LiH₄⁶⁺ as a trigonal bipyramid: a lower bound from the local energy, built term by term

An electron moves around these fixed nuclei, with positions (x, y, z) in bohr:
  1: charge 3 at (0.11, 0, 0)
  2: charge 1 at (−0.93, 0.6, 0)
  3: charge 1 at (−0.93, −0.6, 0)
  4: charge 1 at (−0.58, 0, 0.98)
  5: charge 1 at (−0.58, 0, −0.98)
E is the ground-state energy. In atomic units, without the constant repulsion between the nuclei, H = −∇²/2 + V, where V is the sum over the nuclei of −(charge)/(distance from the nucleus). Write Δ for ∇².
A variational calculation with many Gaussians gives E ≈ −7.937 (computed). The task is to prove a lower bound without a basis set.

Terms that are alike share a coefficient, and are written as sums:
  Σ is over all the nuclei
  Σ_A is over nucleus 1
  Σ_B is over nuclei 2 and 3
  Σ_C is over nuclei 4 and 5
  Σ_K is over the pairs (1, 2) and (1, 3), 1.2 apart
  Σ_L is over the pairs (1, 4) and (1, 5), 1.2 apart
  Σ_M is over the pair (2, 3), 1.2 apart
  Σ_N is over the pairs (2, 4), (2, 5), (3, 4) and (3, 5), 1.2 apart
  Σ_U is over the triples (1, 2, 4), (1, 2, 5), (1, 3, 4) and (1, 3, 5)
Inside a sum, a, b and d are the electron's distances from the first, second and third nucleus. So |∇a| = 1 and Δa = 2/a, and c = ∇a·∇b is the cosine of the angle between the directions to the two nuclei. Also r² = x² + y² + z².

The local energy of φ = exp(−S) is
  W = Hφ/φ = V + ΔS/2 − |∇S|²/2.
For any state ψ, integration by parts gives ⟨ψ|H − W|ψ⟩ = ∫|∇ψ − ψ∇φ/φ|²/2 ≥ 0, so E ≥ inf W (Barta's inequality). Here S must be finite inside the region. It may have cusps, but no kink across a surface, which would add a delta function to W. W is concave in the coefficients of S, so optimizing them is a convex problem with one constraint for each configuration, and only a few constraints are active. Adding a multiple of f to S changes W at the rate Δf/2 − ∇S·∇f. It can raise the best bound by at most its coefficient times the sum of these rates, weighted by the active constraints' Lagrange multipliers. Limits are for ε → 0⁺. Where W diverges, the constraint is that its leading coefficient is not negative, and the rates are those of that coefficient. The rates use the printed coefficients. Multipliers and optimized values are only computed. The multipliers add up to 1, apart from those where W diverges, and negligible ones are left out. “Proved” means that W ≥ the bound was verified for all configurations by interval arithmetic on boxes, with 1/r as a coordinate far away, and with each pole bounded through its coefficient. Proved bounds are rounded down, and the gaps and their percentages come from the bounds and E as printed.

Start with S = α Σ_A(a) + β Σ_B(a) + γ Σ_C(a), a product of orbitals on all the nuclei. W's poles at the nuclei must not be negative, so α ≥ 3, β ≥ 1 and γ ≥ 1. But far away all the ∇a are parallel, so |∇S|² tends to at least 49, and the best bound is only −49/2. S needs each cusp only near its own nucleus.

Each new term comes from a scan of simple ones, with additive constants sized from the variational calculation. Every candidate in turn is added, with all the coefficients roughly optimized, and one is picked by how close its bound comes to the computed E, with a penalty for a long formula. The other candidates shown are sampled afterwards, favouring those that gain, but leaving out any that beat it or nearly tie. Pairs of the candidates shown are tried too, though some may be skipped. A pair is kept only if it looks clearly better than those tried that include the term picked and have no tiny coefficient. The search also tries dropping a term that it added earlier, or changing any additive constant in it. These tries are reported only when they are adopted.

Round 1. About 340 candidates are tried for a term δf, including these:
  f = ln(Σ(exp(−3a))), for which, with m for the sum, ∇m = Σ((−3 exp(−3a))∇a), Δm = Σ((9 − 6/a) exp(−3a)) and Δf = Δm/m − |∇m|²/m².
  f = x²/√(0.05 + r²), Δf = −7x²/((0.05 + r²)√(0.05 + r²)) + 3r²x²/((0.05 + r²)²√(0.05 + r²)) + 2/√(0.05 + r²).
  f = ln(10 Σ_A(exp(−1.5a)) + Σ_B(exp(−1.5a)) + Σ_C(exp(−1.5a))).
  f = Σ_U(abd/(a + b + d)²).
  f = ln(Σ(exp(−4a))), for which, with m for the sum, ∇m = Σ((−4 exp(−4a))∇a), Δm = Σ((16 − 8/a) exp(−4a)) and Δf = Δm/m − |∇m|²/m².
With all the coefficients optimized again:
  f | best δ | bound
  ln(Σ(exp(−3a))) | −0.42 | −8.36
  x²/√(0.05 + r²) | no gain (meaning under about 1% of what is left to gain)
  ln(10 Σ_A(exp(−1.5a)) + Σ_B(exp(−1.5a)) + Σ_C(exp(−1.5a))) | −2.3 | −8.11
  Σ_U(abd/(a + b + d)²) | 2.0 | −8.90
  ln(Σ(exp(−4a))) | −0.27 | −8.59
Keep ln(10 Σ_A(exp(−1.5a)) + Σ_B(exp(−1.5a)) + Σ_C(exp(−1.5a))), so that S = α Σ_A(a) + β Σ_B(a) + γ Σ_C(a) + δ ln(10 Σ_A(exp(−1.5a)) + Σ_B(exp(−1.5a)) + Σ_C(exp(−1.5a))).
With δ = −2.3, γ = −0.005, β = 0.07 and α = −0.15, E ≥ −8.109 is proved, which leaves a gap of 0.17 to the computed E.
At the optimum, the active constraints are:
  (1) (−0.43, 0, 0.25), 0.60 from nucleus 1: multiplier 0.54
  (2) (0.36, 0, 0), 0.25 from nucleus 1: multiplier 0.46

Round 2. About 340 candidates are tried for a term ηf, including these:
  f = Σ_K(ln(a + b)), Δf = Σ_K(2/(a(a + b)) + 2/(b(a + b)) − 2(1 + c)/(a + b)²).
  f = ln(Σ_A(exp(−6a)) + 0.7 Σ_B(exp(−6a)) + Σ_C(exp(−6a))).
  f = Σ_K((a − b)³), Δf = Σ_K(−6a²/b + 30a + 6b²/a − 30b − 12ac + 12bc).
  f = Σ_A(ln(0.5 + a²)), Δf = Σ_A(6/(0.5 + a²) − 4a²/(0.5 + a²)²).
  f = Σ_M(ab/(a + b)), Δf = Σ_M(2a/(b(a + b)) + 2b/(a(a + b)) + 2c/(a + b) − 2a(2 + c)/(a + b)² − 2b(2 + c)/(a + b)² + 4ab(1 + c)/(a + b)³).
  f = Σ_K(1/(0.5 + ab)), Δf = Σ_K(−2a/(b(0.5 + ab)²) − 2b/(a(0.5 + ab)²) − 2c/(0.5 + ab)² + 2a²/(0.5 + ab)³ + 2b²/(0.5 + ab)³ + 4abc/(0.5 + ab)³).
  f = x²/(0.2 + r²), Δf = 2/(0.2 + r²) − 14x²/(0.2 + r²)² + 8r²x²/(0.2 + r²)³.
With all the coefficients optimized again:
  f | rates at (1), (2) | weighted sum | best η | bound
  Σ_K(ln(a + b)) | 1.5, −3.4 | −0.75 | −0.13 | −8.012
  ln(Σ_A(exp(−6a)) + 0.7 Σ_B(exp(−6a)) + Σ_C(exp(−6a))) | 11, −3.7 | 4.2 | 0.0094 | −8.076
  Σ_K((a − b)³) | −4.7, 23 | 8.0 | 0.0052 | −8.071
  Σ_A(ln(0.5 + a²)) | −0.61, 1.9 | 0.54 | 0.069 | −8.075
  Σ_M(ab/(a + b)) | 0.71, −1.2 | −0.17 | −0.12 | −8.086
  Σ_K(1/(0.5 + ab)) | 0.59, 5.4 | 2.8 | 0.014 | −8.072
  x²/(0.2 + r²) | −3.9, −7.9 | −5.7 | −0.013 | −8.067
Keep Σ_K(ln(a + b)), so that S = α Σ_A(a) + β Σ_B(a) + γ Σ_C(a) + δ ln(10 Σ_A(exp(−1.5a)) + Σ_B(exp(−1.5a)) + Σ_C(exp(−1.5a))) + η Σ_K(ln(a + b)).
With η = −0.13, δ = −2.1, γ = −0.03, β = 0.186 and α = 0.263, E ≥ −8.015 is proved, which leaves a gap of 0.078.
At the optimum, the active constraints are:
  (1) (0.47, 0, 0), 0.36 from nucleus 1: multiplier 0.363
  (2) (−0.38, 0, 0.29), 0.57 from nucleus 1: multiplier 0.27
  (3) (−0.38, 0, 0), 0.49 from nucleus 1: multiplier 0.22
  (4) (0.19, 0, 0.56), 0.57 from nucleus 1: multiplier 0.14
  (5) (−0.59, 0, 1.08), 0.10 from nucleus 4: multiplier 0.007
  (6) (0.11 + ε, 0, 0), on nucleus 1: εW → α − 1.41δ + 1.67η − 3 (to three digits), multiplier 0.62

Round 3. About 340 candidates are tried for a term ζf, including these:
  f = Σ_B(1/(0.5 + a²)), Δf = Σ_B(8a²/(0.5 + a²)³ − 6/(0.5 + a²)²).
  f = Σ_K(ln(0.05 + ab)), Δf = Σ_K(2a/(b(0.05 + ab)) + 2b/(a(0.05 + ab)) + 2c/(0.05 + ab) − a²/(0.05 + ab)² − b²/(0.05 + ab)² − 2abc/(0.05 + ab)²).
  f = Σ_N(ln(a² + b²)), Δf = Σ_N(12/(a² + b²) − 4a²/(a² + b²)² − 4b²/(a² + b²)² − 8abc/(a² + b²)²).
  f = x²/(0.2 + r²).
With all the coefficients optimized again:
  f | rates at (1), (2), (3), (4), (5), (6) | weighted sum | best ζ | bound
  Σ_B(1/(0.5 + a²)) | 2.5, −2.4, −4.8, 1.8, 2.7, 0 | −0.53 | −0.041 | −7.997
  Σ_K(ln(0.05 + ab)) | −13, −1.6, 0.35, −9.1, −7.1, 48 | 23 | 0.00049 | −8.008
  Σ_N(ln(a² + b²)) | −12.8, 14.4, 17.2, −6.16, −9.19, 0 | 2.1 | 0.017 | −7.998
  x²/(0.2 + r²) | −7.3, −3.1, −6.5, 1.1, 0.44, 0 | −4.8 | −0.0092 | −7.985
Keep x²/(0.2 + r²), so that S = α Σ_A(a) + β Σ_B(a) + γ Σ_C(a) + δ ln(10 Σ_A(exp(−1.5a)) + Σ_B(exp(−1.5a)) + Σ_C(exp(−1.5a))) + η Σ_K(ln(a + b)) + ζx²/(0.2 + r²).
With ζ = −0.009, η = −0.11, δ = −2.05, γ = 0.01, β = 0.15 and α = 0.3, E ≥ −7.988 is proved, which leaves a gap of 0.051.
At the optimum, the active constraints are:
  (1) (0.14, 0.32, 0.36), 0.48 from nucleus 1: multiplier 0.75
  (2) (−0.53, 0, 0), 0.64 from nucleus 1: multiplier 0.23
  (3) (−0.62, 0, 1.17), 0.19 from nucleus 4: multiplier 0.02
  (4) (0.11 + ε, 0, 0), on nucleus 1: εW → α − 1.41δ + 1.67η − 3 (to three digits), multiplier 0.94

Round 4. About 340 candidates are tried for a term κf, including these:
  f = ln(30 Σ_A(exp(−3a)) + Σ_B(exp(−3a)) + Σ_C(exp(−3a))).
  f = ln(2 Σ_A(exp(−3a)) + Σ_B(exp(−3a)) + Σ_C(exp(−3a))).
  f = ln(Σ(exp(−4a))).
  f = Σ_K((a − b)²), Δf = Σ_K(12 − 4a/b − 4b/a − 4c).
  f = Σ_U(abd/(a + b + d)²).
With all the coefficients optimized again:
  f | rates at (1), (2), (3), (4) | weighted sum | best κ | bound
  ln(30 Σ_A(exp(−3a)) + Σ_B(exp(−3a)) + Σ_C(exp(−3a))) | 3.02, 2.10, 0.880, −2.99 | −0.045 | no gain
  ln(2 Σ_A(exp(−3a)) + Σ_B(exp(−3a)) + Σ_C(exp(−3a))) | 3.53, 1.65, −4.11, −2.84 | 0.28 | 0.052 | −7.973
  ln(Σ(exp(−4a))) | 5.3, 2.9, −6.9, −3.9 | 0.84 | 0.013 | −7.975
  Σ_K((a − b)²) | 2.8, 7.3, 1.5, −4.8 | −0.70 | −0.0032 | −7.984
  Σ_U(abd/(a + b + d)²) | −0.82, −0.34, −0.087, 1.0 | 0.25 | 0.020 | −7.982
Keep ln(2 Σ_A(exp(−3a)) + Σ_B(exp(−3a)) + Σ_C(exp(−3a))), so that S = α Σ_A(a) + β Σ_B(a) + γ Σ_C(a) + δ ln(10 Σ_A(exp(−1.5a)) + Σ_B(exp(−1.5a)) + Σ_C(exp(−1.5a))) + η Σ_K(ln(a + b)) + ζx²/(0.2 + r²) + κ ln(2 Σ_A(exp(−3a)) + Σ_B(exp(−3a)) + Σ_C(exp(−3a))).
With κ = 0.05, ζ = −0.007, η = −0.12, δ = −2.37, γ = −0.003, β = 0.152 and α = 0.008, E ≥ −7.975 is proved, which leaves a gap of 0.038.
At the optimum, the active constraints are:
  (1) (0.31, 0, 0.39), 0.44 from nucleus 1: multiplier 0.44
  (2) (−0.01, 0.29, 0), 0.31 from nucleus 1: multiplier 0.33
  (3) (−0.49, 0.18, 0), 0.61 from nucleus 2: multiplier 0.17
  (4) (−0.49, 0, 1.17), 0.21 from nucleus 4: multiplier 0.04
  (5) (−0.19, 0, 0.9), 0.40 from nucleus 4: multiplier 0.02
  (6) (0.11 + ε, 0, 0), on nucleus 1: εW → α − 1.41δ + 1.67η − 2.84κ − 3 (to three digits), multiplier 0.52

Round 5. About 320 candidates are tried for a term νf, including these:
  f = x/(0.2 + r²)², Δf = 24r²x/(0.2 + r²)⁴ − 20x/(0.2 + r²)³.
  f = Σ_L(1/(a² + b²)), Δf = Σ_L(−12/(a² + b²)² + 8a²/(a² + b²)³ + 8b²/(a² + b²)³ + 16abc/(a² + b²)³).
  f = 1/(0.2 + r²), Δf = 8r²/(0.2 + r²)³ − 6/(0.2 + r²)².
  f = Σ_L(ln(a² + b²)), Δf = Σ_L(12/(a² + b²) − 4a²/(a² + b²)² − 4b²/(a² + b²)² − 8abc/(a² + b²)²).
  f = Σ_L(ln(a + b)), Δf = Σ_L(2/(a(a + b)) + 2/(b(a + b)) − 2(1 + c)/(a + b)²).
With all the coefficients optimized again:
  f | rates at (1), (2), (3), (4), (5), (6) | weighted sum | best ν | bound
  x/(0.2 + r²)² | 1.8, 11, 2.2, −1.2, −1.5, 0 | 4.7 | 0.00035 | −7.972
  Σ_L(1/(a² + b²)) | 1.9, 0.56, 0.55, 3.0, 1.5, 0 | 1.3 | 0.0054 | −7.968
  1/(0.2 + r²) | 12, −2.4, 7.2, 2.5, 4.5, 0 | 5.9 | 0.00065 | −7.971
  Σ_L(ln(a² + b²)) | −2.5, 2.0, 2.0, −5.9, −2.2, 0 | −0.38 | −0.0085 | −7.972
  Σ_L(ln(a + b)) | −2.53, 0.239, −0.179, −2.32, −0.527, 1.67 | −0.30 | −0.049 | −7.967
Keep Σ_L(ln(a + b)), so that S = α Σ_A(a) + β Σ_B(a) + γ Σ_C(a) + δ ln(10 Σ_A(exp(−1.5a)) + Σ_B(exp(−1.5a)) + Σ_C(exp(−1.5a))) + η Σ_K(ln(a + b)) + ζx²/(0.2 + r²) + κ ln(2 Σ_A(exp(−3a)) + Σ_B(exp(−3a)) + Σ_C(exp(−3a))) + ν Σ_L(ln(a + b)).
With ν = −0.05, κ = 0.07, ζ = −0.006, η = −0.086, δ = −2.57, γ = 0.044, β = 0.1104 and α = −0.189, E ≥ −7.969 is proved, which leaves a gap of 0.032.

In all, S = −0.189 Σ_A(a) + 0.1104 Σ_B(a) + 0.044 Σ_C(a) − 2.57 ln(10 Σ_A(exp(−1.5a)) + Σ_B(exp(−1.5a)) + Σ_C(exp(−1.5a))) − 0.086 Σ_K(ln(a + b)) − 0.006x²/(0.2 + r²) + 0.07 ln(2 Σ_A(exp(−3a)) + Σ_B(exp(−3a)) + Σ_C(exp(−3a))) − 0.05 Σ_L(ln(a + b))
gives E ≥ −7.969. The gap is 0.40% of the binding energy, −E.